Building the Kantorovich potential of four electrons on 8 sites of a kagome lattice

A finite lattice model has four electrons, at most one per site. Along two unit vectors at 60°, the sites are A (1,0), B (2,0), C (3,0), D (1,1), E (0,2), F (1,2), G (2,2), H (1,3):

  A B C
   D
  E F G
     H

The Coulomb pair energy 36/r is rounded to w = 36, 21, 18, 14, 12 at squared distances r² = 1, 3, 4, 7, 9. The mean occupations are ρ = A 0.9, B 0.9, C 0.6, D 0.7, E 0.3, F 0.3, G 0.2, H 0.1. A plan is a mixture of configurations (lists of occupied sites) with these means, and V is the least mean repulsion of any plan. No quantum state with these occupations has less.

The pair energies are
   B  C  D  E  F  G  H
A 36 18 36 21 18 14 12
B    36 36 18 21 18 14
C       21 14 18 21 14
D          36 36 21 18
E             36 18 21
F                36 36
G                   36

Given any potential u on the sites, call a configuration's repulsion minus its sum of u its net energy. If c is the lowest of the 70 net energies, averaging gives V ≥ c + Σ u_i ρ_i. Start from the Fermi–Amaldi potential, 3/4 of Σ_{j≠i} w_ij ρ_j, rounded: u = A 63, B 72, C 59, D 79, E 64, F 70, G 57, H 52. The lowest is ACEH, with c = 100 − 63 − 59 − 64 − 52 = −138, so V ≥ −138 + 269 = 131.

If every lowest configuration has at most k electrons in a set S, but ρ(S) > k, raising u on S by δ gains δ(ρ(S) − k), until a fuller configuration ties. Each step scans many sets for an S with a large gain. It lists the configurations that are lowest, then one that ties with them soonest and its present net energy.
1. S = BF has ρ = 1.2 but gets none from ACEH. ABEG has 1 there, at 125 − 63 − 72 − 64 − 57 = −131, so δ = 7. Now u = (63, 79, 59, 79, 64, 77, 57, 52), c = −138, V ≥ 139.4.
2. S = ABD has ρ = 2.5 but gets at most 2 from ABEG, ACEF, ACEH. ABDH has 3 there, at 152 − 63 − 79 − 79 − 52 = −121, so δ = 17. Now u = (80, 96, 59, 96, 64, 77, 57, 52), c = −172, V ≥ 147.9.
3. S = ABCDE has ρ = 3.4 but gets 3 from ABDH, ABEG. ABCE has 4 there, at 143 − 80 − 96 − 59 − 64 = −156, so δ = 16. Now u = (96, 112, 75, 112, 80, 77, 57, 52), c = −220, V ≥ 154.3.
4. S = ABCDF has ρ = 3.4 but gets at most 3 from ABCE, ABDH, ABEG. ABDF has 4 there, at 183 − 96 − 112 − 112 − 77 = −214, so δ = 6. Now u = (102, 118, 81, 118, 80, 83, 57, 52), c = −238, V ≥ 156.7.
5. S = G has ρ = 0.2 but gets none from ABCE, ABDF, ABDH. ABDG has 1 there, at 161 − 102 − 118 − 118 − 57 = −234, so δ = 4. Now u = (102, 118, 81, 118, 80, 83, 61, 52), c = −238, V ≥ 157.5.
6. S = BCD has ρ = 2.2 but gets 2 from ABCE, ABDF, ABDG, ABDH. ABCD has 3 there, at 183 − 102 − 118 − 81 − 118 = −236, so δ = 2. Now u = (102, 120, 83, 120, 80, 83, 61, 52), c = −242, V ≥ 157.9.
7. S = CFGH has ρ = 1.2 but gets 1 from ABCD, ABCE, ABDF, ABDG, ABDH, BCDE. ABCF has 2 there, at 147 − 102 − 120 − 83 − 83 = −241, so δ = 1. Now u = (102, 120, 84, 120, 80, 84, 62, 53), c = −243, V ≥ 158.1.

The lowest configurations can now be mixed into ρ, and such a plan attains the bound:
probability | configuration | repulsion | sum of u
0.2 | ABCE | 36 + 18 + 21 + 36 + 18 + 14 = 143 | 386
0.2 | ABDG | 36 + 36 + 14 + 36 + 18 + 21 = 161 | 404
0.1 | ABCD | 36 + 18 + 36 + 36 + 36 + 21 = 183 | 426
0.1 | ABCF | 36 + 18 + 18 + 36 + 21 + 18 = 147 | 390
0.1 | ABDF | 36 + 36 + 18 + 36 + 21 + 36 = 183 | 426
0.1 | ABDH | 36 + 36 + 12 + 36 + 14 + 18 = 152 | 395
0.1 | ACDF | 18 + 36 + 18 + 21 + 18 + 36 = 147 | 390
0.1 | BCDE | 36 + 36 + 18 + 21 + 14 + 36 = 161 | 404
Hence V = 0.2·143 + 0.2·161 + 0.1·183 + 0.1·147 + 0.1·183 + 0.1·152 + 0.1·147 + 0.1·161 = 158.1, which is 20.91 below the mean field, Σ_{i<j} w_ij ρ_i ρ_j = 179.01. Relative to that 20.91, the gap was 130% initially, 49% after step 2, 6.7% after step 4 and 0.96% after step 6.

An error in the potential leaves the bound valid, at this price:
change | a lowest configuration | change in c | change in Σ u_i ρ_i | loss
u_A + 5 | ABCD | −5 | 4.5 | 0.5
u_A − 5 | BCDE | 0 | −4.5 | 4.5
u_D + 5 | ABCD | −5 | 3.5 | 1.5
u_D − 5 | ABCE | 0 | −3.5 | 3.5
u_E + 5 | ABCE | −5 | 1.5 | 3.5
u_E − 5 | ABCD | 0 | −1.5 | 1.5
u_G + 5 | ABDG | −5 | 1 | 4
u_G − 5 | ABCD | 0 | −1 | 1